Where Temple's bound loses for ¹A₁, ³B₁ and ¹B₁ in Li₂⁴⁺ beside two charges −1 (regular tetrahedron, R = 0.8 bohr)

Two electrons move in the continuum around fixed point charges: Li(1), Li(2), X(1) and X(2) form a regular tetrahedron of edge R, where R = 0.8. In atomic units Ĥ = h₁ + h₂ + 1/r₁₂, with h = −∇²/2 − 3/r_Li(1) − 3/r_Li(2) + 1/r_X(1) + 1/r_X(2). Energies omit the Coulomb energy among the centres, −4·3/0.8 + 1/0.8 + 9/0.8 = −2.5. The point group is C2v, with Li(1) at (0.40, 0, 0.14), Li(2) at (−0.40, 0, 0.14), X(1) at (0, −0.40, −0.42) and X(2) at (0, 0.40, −0.42). In each of the sectors ¹A₁ (totally symmetric), ³B₁ (transforming like x) and ¹B₁, the levels are E₀ ≤ E₁ ≤ …, with each multiplet counted once. How is a trial function's residual spread over kinetic energy, and what does weighting it gain?

Bounds are rounded outwards (lower ones and ρ down, upper ones up), and gaps and percentages come from the printed numbers. Gaps, w and w·m are rounded up, and shares of ‖r‖² down.

Certified lower bounds on the levels of h include −6.587 (1a₁), −4.020 (1b₁), −1.983 (2a₁), −1.567 (3a₁), −1.256 (2b₁) and −0.918 (3b₁). Their sums bound the levels of Ĥ, as the repulsion is positive. Bazley's projection, 1/r₁₂ ≥ (Q r₁₂ Q)⁻¹ with Q spanned by the pairs of 38 orbitals, restores part of it:

sector | some low configurations without repulsion | Bazley's E₀ ≥ | Bazley's E₁ ≥
¹A₁ | (1a₁)² −13.174, 1a₁ 2a₁ −8.570, 1a₁ 3a₁ −8.154 | −11.646 | −7.818
³B₁ | 1a₁ 1b₁ −10.607, 1a₁ 2b₁ −7.843, 1a₁ 3b₁ −7.505 | −9.605 | −7.374
¹B₁ | 1a₁ 1b₁ −10.607, 1a₁ 2b₁ −7.843, 1a₁ 3b₁ −7.505 | −8.974 | −7.338

For a normalized ψ of K symmetrized correlated Gaussians, λ = ⟨Ĥ⟩ is an upper bound and r = (Ĥ − λ)ψ is the residual. If λ < ρ ≤ E₁, then (Ĥ − E₀)(Ĥ − ρ) ≥ 0, which gives Temple's E₀ ≥ λ − ‖r‖²/(ρ − λ). Even with half its kinetic energy, h is certified to stay above −11.6. So with T the electrons' kinetic energy and any s > 0, Ĥ + c ≥ (T + s)/2 for c = 23.2 + s/2. Dividing the product by Ĥ + c discounts the residual's short wavelengths, and gives the weighted bound E₀ ≥ λ − μ(ρ + c)/(ρ − λ) for a certified μ ≥ 2⟨r|(T + s)⁻¹|r⟩. Both norms are rounded up far enough to cover the rounding of λ.

Both norms come from m(t) = ⟨r|exp(−tT)|r⟩, in which kinetic energies above about 1/t are damped: ‖r‖² = m(0), and μ must be at least 2∫exp(−st)m(t)dt over t > 0. That integrand is convex, so trapezoids overestimate it, and any μ ≥ Σ w·m will do. The weight w is exp(−st) times the lengths of the intervals beside t, with 2/s for the unbounded one. Each sector's first table has m for several bases, and that sum for the largest, all rounded up. Its second compares some smaller bases' gaps with their error, estimated by the height δ of their λ above the best one.

¹A₁ has ρ = −7.818, s = 5 and c = 25.7:

t | m, K = 8 | m, K = 32 | m, K = 128 | w | w·m
0 | 21.6 | 4.36 | 0.696 | 5.00×10⁻⁶ | 3.48×10⁻⁶
5×10⁻⁶ | not computed | not computed | 0.0393 | 2.00×10⁻⁵ | 7.86×10⁻⁷
2×10⁻⁵ | not computed | 0.866 | 0.0159 | 9.50×10⁻⁵ | 1.52×10⁻⁶
0.0001 | not computed | 0.329 | 0.00460 | 0.000480 | 2.21×10⁻⁶
0.0005 | 4.57 | 0.125 | 0.00131 | 0.00190 | 2.49×10⁻⁶
0.002 | 1.58 | 0.0507 | 0.000497 | 0.00941 | 4.68×10⁻⁶
0.01 | 0.484 | 0.0136 | 0.000152 | 0.0457 | 6.95×10⁻⁶
0.05 | 0.124 | 0.00194 | 2.24×10⁻⁵ | 0.148 | 3.32×10⁻⁶
0.2 | 0.0150 | 0.000184 | 1.90×10⁻⁶ | 0.203 | 3.86×10⁻⁷

The sum is at most 2.59×10⁻⁵. With μ = 2.59×10⁻⁵ and λ = −11.538508 the gap is 2.59×10⁻⁵·17.882/3.720508 ≤ 0.000125, against Temple's 0.696/3.720508 ≤ 0.188. So E₀ ∈ [−11.538633, −11.538508].

K | λ | δ | ‖r‖² | μ | Temple gap/δ | weighted gap/δ
2 | −11.231 | 0.308 | 43.8 | 0.589 | 42 | 10
4 | −11.442 | 0.0965 | 32.0 | 0.208 | 92 | 11
8 | −11.505 | 0.0335 | 21.6 | 0.0782 | 175 | 11
16 | −11.5316 | 0.00691 | 10.4 | 0.0167 | 405 | 12
32 | −11.53774 | 0.000768 | 4.36 | 0.00199 | 1526 | 12

³B₁ has ρ = −7.374, s = 5 and c = 25.7:

t | m, K = 8 | m, K = 32 | m, K = 128 | w | w·m
0 | 19.7 | 5.53 | 0.774 | 1.00×10⁻⁶ | 7.74×10⁻⁷
1×10⁻⁶ | not computed | not computed | 0.0901 | 5.00×10⁻⁶ | 4.51×10⁻⁷
5×10⁻⁶ | not computed | not computed | 0.0274 | 1.90×10⁻⁵ | 5.21×10⁻⁷
2×10⁻⁵ | not computed | 1.38 | 0.0105 | 9.50×10⁻⁵ | 9.98×10⁻⁷
0.0001 | 8.81 | 0.434 | 0.00344 | 0.000480 | 1.66×10⁻⁶
0.0005 | 3.38 | 0.118 | 0.00116 | 0.00190 | 2.21×10⁻⁶
0.002 | 1.21 | 0.0400 | 0.000495 | 0.00941 | 4.66×10⁻⁶
0.01 | 0.367 | 0.0101 | 0.000146 | 0.0457 | 6.68×10⁻⁶
0.05 | 0.0806 | 0.00134 | 2.07×10⁻⁵ | 0.148 | 3.07×10⁻⁶
0.2 | 0.0101 | 0.000131 | 2.51×10⁻⁶ | 0.203 | 5.10×10⁻⁷

The sum is at most 2.16×10⁻⁵. With μ = 2.16×10⁻⁵ and λ = −9.579076 the gap is 2.16×10⁻⁵·18.326/2.205076 ≤ 0.000180, against Temple's 0.774/2.205076 ≤ 0.352. So E₀ ∈ [−9.579256, −9.579076].

K | λ | δ | ‖r‖² | μ | Temple gap/δ | weighted gap/δ
1 | −8.543 | 1.04 | 56.9 | 1.69 | 47 | 25
2 | −9.273 | 0.306 | 49.3 | 0.566 | 85 | 18
4 | −9.463 | 0.116 | 32.8 | 0.216 | 135 | 16
8 | −9.552 | 0.0271 | 19.7 | 0.0548 | 334 | 17
16 | −9.5746 | 0.00448 | 10.1 | 0.0103 | 1024 | 19

¹B₁ has ρ = −7.338, s = 5 and c = 25.7:

t | m, K = 8 | m, K = 32 | m, K = 128 | w | w·m
0 | 19.0 | 5.28 | 0.971 | 5.00×10⁻⁶ | 4.86×10⁻⁶
5×10⁻⁶ | not computed | not computed | 0.0787 | 2.00×10⁻⁵ | 1.58×10⁻⁶
2×10⁻⁵ | not computed | not computed | 0.0307 | 9.50×10⁻⁵ | 2.92×10⁻⁶
0.0001 | not computed | 0.820 | 0.00957 | 0.000480 | 4.60×10⁻⁶
0.0005 | 4.49 | 0.263 | 0.00317 | 0.00190 | 6.03×10⁻⁶
0.002 | 1.81 | 0.0802 | 0.00130 | 0.00941 | 1.23×10⁻⁵
0.01 | 0.590 | 0.0196 | 0.000336 | 0.0457 | 1.54×10⁻⁵
0.05 | 0.125 | 0.00288 | 4.30×10⁻⁵ | 0.148 | 6.37×10⁻⁶
0.2 | 0.0141 | 0.000366 | 4.09×10⁻⁶ | 0.203 | 8.31×10⁻⁷

The sum is at most 5.49×10⁻⁵. With μ = 5.49×10⁻⁵ and λ = −8.826720 the gap is 5.49×10⁻⁵·18.362/1.488720 ≤ 0.000678, against Temple's 0.971/1.488720 ≤ 0.653. So E₀ ∈ [−8.827398, −8.826720].

K | λ | δ | ‖r‖² | μ | Temple gap/δ | weighted gap/δ
1 | −7.782 | 1.04 | 48.2 | 1.59 | 104 | 63
2 | −8.449 | 0.378 | 43.4 | 0.634 | 103 | 28
4 | −8.685 | 0.142 | 30.5 | 0.249 | 159 | 24
8 | −8.786 | 0.0407 | 19.0 | 0.0836 | 322 | 26
32 | −8.8253 | 0.00142 | 5.28 | 0.00359 | 2500 | 31

At most 2.72 m(t) of ‖r‖² can lie at kinetic energies T < 1/t, so the rest lies higher. That share is shown for the largest basis, using a lower bound on its ‖r‖². The table also gives the factors by which the error and the two norms fall as K grows, and the enclosure's width relative to the ionization energy (the ion's ground energy, from a separate trial function, less this level's upper bound: −6.583 + 11.538 = 4.955 for ¹A₁, −6.583 + 9.579 = 2.996 for ³B₁, −6.583 + 8.826 = 2.243 for ¹B₁).

sector | share of ‖r‖² | K | δ falls by | μ by | ‖r‖² by | width | seconds for the largest basis
¹A₁ | 1 − 2.72·0.0393/0.695 ≥ 84% at T > 200000 | 8 → 32 | 44 | 39 | 5.0 | 0.0025% | 50
³B₁ | 1 − 2.72·0.0274/0.773 ≥ 90% at T > 200000 | 4 → 16 | 26 | 21 | 3.2 | 0.0060% | 51
¹B₁ | 1 − 2.72·0.0787/0.969 ≥ 77% at T > 200000 | 4 → 32 | 100 | 69 | 5.8 | 0.030% | 47